Ground-state phase diagram of the Blume–Capel model on the half-garnet lattice

The infinite half-garnet lattice has sites (3,0,−2), (2,1,0), (−2,3,0), (0,2,1), (1,0,2), (0,−2,3), repeated with periods (4,4,4), (4,−4,4) and (−4,4,4), with metric R² = x² + y² + z². Each site has a spin S = 0 or ±1, and H = Σ J SᵢSⱼ + Σ D Sᵢ², counting each pair once, with couplings labelled by symmetry class.

class | R² | example | pairs per site
1 | 6 | (2,1,0) to (0,2,1) | 2
3 | 22 | (−2,3,0) to (1,0,2) | 2

Bound the ground-state energy per site, E₀, for all real J₁, J₃ and D.

With spatial averages Q = ⟨S²⟩ and C = ⟨SᵢSⱼ⟩, the energy per site is E = DQ + 2J₁C₁ + 2J₃C₃. An inequality that holds in every state of a small cluster can be averaged over all the cluster's symmetry images. That makes it a linear constraint on these moments in any configuration, periodic or not. Below, a, b, c, … are the values on a cluster's sites, in order, and brackets give the classes of their pairs.

On the triangle a (3,0,−2), b (2,1,0), c (0,2,1) [ab, bc in class 1; ac in 3], a² + c² − ab + 2ac − bc ≥ 0 in all 3³ states, so L₁ = Q − C₁ + C₃ ≥ 0.
On the sites of L₁, a² + c² + ab + 2ac + bc ≥ 0 in all 3³ states, so L₂ = Q + C₁ + C₃ ≥ 0.
On the equilateral triangle a (2,1,0), b (0,2,1), c (1,0,2) [all pairs in class 1], a² + b² + c² + 2ab + 2ac + 2bc ≥ 0 in all 3³ states, so L₃ = Q + 2C₁ ≥ 0.
On the sites of L₁, −ab + ac − bc ≥ −1 in all 3³ states, so L₄ = 1 − 2C₁ + C₃ ≥ 0.
On the sites of L₁, ab + ac + bc ≥ −1 in all 3³ states, so L₅ = 1 + 2C₁ + C₃ ≥ 0.
On the sites of L₃, ab + ac + bc ≥ −1 in all 3³ states, so L₆ = 1 + 3C₁ ≥ 0.
On the sites of L₁, a² + 2b² + c² − 3ab + 2ac − 3bc ≥ 0 in all 3³ states, so L₇ = 2Q − 3C₁ + C₃ ≥ 0.
On (−4,2,−1), (2,1,0), (0,−2,3) [bc in 3; ab in a further class 4′, with R² = 38; ac in a further class 5′, with R² = 48], the integer N = 3b−a−2c has ⟨N⟩ = 0 and ⟨N²⟩ = 14Q − 12C₃ − 6C₄′ + 4C₅′, so N(N−1) ≥ 0 gives 7Q − 6C₃ − 3C₄′ + 2C₅′ ≥ 0. On the tetrahedron a (2,1,0), b (−2,3,0), c (1,0,2), d (−1,4,2) [ac, bd in 1; ab, cd in a further class 2, with R² = 20; ad, bc in 3], N = a−b+c−d has ⟨N⟩ = 0 and ⟨N²⟩ = 4Q + 4C₁ − 4C₃ − 4C₂, so N(N−1) ≥ 0 gives Q + C₁ − C₃ − C₂ ≥ 0. On the tetrahedron a (3,0,−2), b (6,3,0), c (0,2,1), d (2,−1,4) [ab, ac, cd in 3; ad, bc in 4′; bd in 5′], N = 3a−b−3c+d has ⟨N⟩ = 0 and ⟨N²⟩ = 20Q − 30C₃ + 12C₄′ − 2C₅′, so N(N−1) ≥ 0 gives 10Q − 15C₃ + 6C₄′ − C₅′ ≥ 0. On the tetrahedron a (2,−1,−4), b (−5,0,−2), c (2,1,0), d (−2,3,0) [ac, cd in 2; bd in 3; ad in 5′; ab, bc in a further class 7, with R² = 54], N = c+3d−a−3b has ⟨N⟩ = 0 and ⟨N²⟩ = 20Q − 18C₃ + 4C₂ − 6C₅′, so N(N−1) ≥ 0 gives 10Q − 9C₃ + 2C₂ − 3C₅′ ≥ 0. Adding these four with weights 2, 2, 1 and 1 cancels C₂, C₄′ and C₅′ and leaves 36Q + 2C₁ − 38C₃ ≥ 0, or L₈ = 18Q + C₁ − 19C₃ ≥ 0.

These, with the obvious 1 − Q ≥ 0, enclose a polytope with 8 vertices. As E is linear, its least value at a vertex bounds E₀ from below.

vertex | k with Lₖ = 0 | Q | C₁ | C₃ | E
I | 4, 7, 8 | 1 | 1 | 1 | 2J₁ + 2J₃ + D
II | 5, 6 | 1 | −1/3 | −1/3 | (3D − 2J₁ − 2J₃)/3
III | 2, 3, 5, 6 | 2/3 | −1/3 | −1/3 | (2D − 2J₁ − 2J₃)/3
IV | 1, 2, 3, 7, 8 | 0 | 0 | 0 | 0
V | 1, 4, 7 | 2/3 | 1/3 | −1/3 | (2J₁ − 2J₃ + 2D)/3
VI | 1, 2, 4, 5 | 1 | 0 | −1 | D − 2J₃
VII | 6, 8 | 1 | −1/3 | 53/57 | (106J₃ + 57D − 38J₁)/57
VIII | 3, 6, 8 | 2/3 | −1/3 | 35/57 | (70J₃ + 38D − 38J₁)/57

Periodic structures realize these:
I: S = −1 everywhere.
II: S = +1 where z ≡ 1 mod 2; otherwise S = −1 (6-site cell).
III: S = −1 where x ≡ 0 mod 4; S = +1 for 2; otherwise S = 0 (6-site cell).
IV: S = 0 everywhere.
V: S = −1 where y ≡ 1, 2, 3 mod 8; S = +1 for 5, 6, 7; otherwise S = 0 (12-site cell).

No structure was found for VI, VII or VIII, so the bounds do not meet everywhere. At D = 2, J₁ = 1, J₃ = −1, for example, VIII and IV give −32/57 ≤ E₀ ≤ 0, a gap of 21% of the range of the realized vertices' energies, 0 to 8/3. A structure found away from the vertices narrows this gap. A realized vertex is a ground state wherever no adjacent vertex (in brackets) is lower:
I: 2J₁ + 2J₃ + D ≤ 0 (IV), 4J₁ + 8J₃ + D ≤ 0 (V), J₁ + 2J₃ ≤ 0 (VI), 19J₁ + J₃ ≤ 0 (VII).
II: D ≤ 0 (III), J₁ ≥ 2J₃ (VI), J₃ ≥ 0 (VII).
III: D ≥ 0 (II), J₁ + J₃ ≥ D (IV), 2J₁ + D ≥ 4J₃ (VI), J₃ ≥ 0 (VIII).
IV: 2J₁ + 2J₃ + D ≥ 0 (I), D ≥ J₁ + J₃ (III), J₁ + D ≥ J₃ (V), D ≥ 2J₃ (VI), 35J₃ + 19D ≥ 19J₁ (VIII).
V: 4J₁ + 8J₃ + D ≥ 0 (I), J₃ ≥ J₁ + D (IV), D ≥ 2J₁ + 4J₃ (VI).

The last table starts from the box in which each moment has its own range, and admits the Lₖ by cluster size. It counts the region's vertices and those that a structure realizes. The searches whose results were kept took 0.09 s, with candidate clusters and inequalities already listed.

inequalities | vertices | realized | relative volume
none | 8 | 1 | 6.47
up to 3 sites | 10 | 5 | 1.52
up to 4 sites | 8 | 5 | 1.00